Frustrating spins 1/2 on an 8-site fragment of the face-centred cubic lattice

All 8 sites have spin s = 1/2. H = Σ J Sᵢ·Sⱼ over 14 bonds:
J = 1 on 1–5, 1–6, 2–5, 3–5, 3–7, 4–5, 5–8, 6–8, 7–8
J = x on 1–3, 2–4, 5–6, 5–7, 6–7
As x rises from 0, bound the first point x* at which the ground state's total spin changes.

Bounds are rounded outwards (lower ones down, upper ones up), and the intercepts and slopes of the states' lines are rounded up. Percentages come from the printed bounds.

Write H = A + xB. For x ≤ 0, Lieb–Mattis applies to the sublattices {1,2,3,4,8} and {5,6,7}, of spins 5×1/2 = 5/2 and 3×1/2 = 3/2, so S = 1. Let E be the lowest energy with S = 1, and F that of the other 4 sectors. Certified diagonalization (<0.1 s) gives, at x = 0:
S | multiplets | energy ≥ | slope ⟨B⟩ ≤
0 | 14 | −3.130 | 0.054
1 | 28 | −3.529 | 0.999
2 | 20 | −2.555 | 0.984
3 | 7 | −0.904 | 0.746
4 | 1 | 2.249 | 1.251

Split B into solvable pieces, with S(…) summing spins:
  0.5 S(5,6,7)² ≥ 0.5×(1/2)×(3/2) = 0.375
  S₁·S₃ ≥ −(1/2)×(1/2 + 1) = −0.75
  S₂·S₄ ≥ −(1/2)×(1/2 + 1) = −0.75
Subtract the squares' s(s+1) terms, 1.5×0.75 = 1.125. So B ≥ 0.375 − 0.75 − 0.75 − 1.125 = −2.25. By Weyl, F ≥ −3.13 − 2.25x while E's state at x = 0 gives E ≤ −3.528 + 0.999x, so x* ≥ 0.398/3.249 ≥ 0.122.

E and F are concave, so they lie above their chords and below their states' lines ⟨A⟩ + x⟨B⟩. The spin holds while one of E's lines is under F's chords, and has changed once one of F's lines is under E's chords. A coarse scan first finds the spin changed at x = 0.5, so start there.
x = 0.5: E ≥ −3.118 with line −3.392 + 0.55x, and F ≥ −3.177 (S = 0) with line −3.011 − 0.329x.
  −3.392 + 0.55x minus F's chord is −0.262 at 0 and 0.06 at 0.5, so x* ≥ 0.5×0.262/0.322 ≥ 0.406.
  −3.011 − 0.329x minus E's chord is 0.518 at 0 and −0.0575 at 0.5, so x* ≤ 0.5×0.518/0.5755 ≤ 0.451.
x = 0.43: E ≥ −3.16 with line −3.439 + 0.652x, and F ≥ −3.157 (S = 0) with line −3.054 − 0.238x.
  [0, 0.43] is safe: at worst, at 0.43, −3.158 < −3.157.
  −3.439 + 0.652x minus F's chord is −0.00164 at 0.43 and 0.064 at 0.5, so x* ≥ 0.43 + 0.07×0.00164/0.06564 ≥ 0.4317.
  −3.054 − 0.238x minus E's chord is 0.00366 at 0.43 and −0.055 at 0.5, so x* ≤ 0.43 + 0.07×0.00366/0.05866 ≤ 0.4344.
x = 0.435: E ≥ −3.1565 with line −3.4367 + 0.6444x, and F ≥ −3.1579 (S = 0) with line −3.0515 − 0.2444x.
  −3.4367 + 0.6444x minus F's chord is −0.002608 at 0.43 and 0.001514 at 0.435, so x* ≥ 0.43 + 0.005×0.002608/0.004122 ≥ 0.4331.
  −3.0515 − 0.2444x minus E's chord is 0.003408 at 0.43 and −0.001314 at 0.435, so x* ≤ 0.43 + 0.005×0.003408/0.004722 ≤ 0.4337.

So 0.4331 ≤ x* ≤ 0.4337. The width is 0.14% of the lower end, and Weyl's bound reached 28% of that end. To first order in x, S = 0 would cross at (−3.13 + 3.529)/(0.999 − 0.054) ≈ 0.422. Classical spins start to cant near 0.392. Further diagonalization finds a ground state with S = 0 at x = 0.435, 0.5, 1, 1.5, 2, 3, 5 and 10.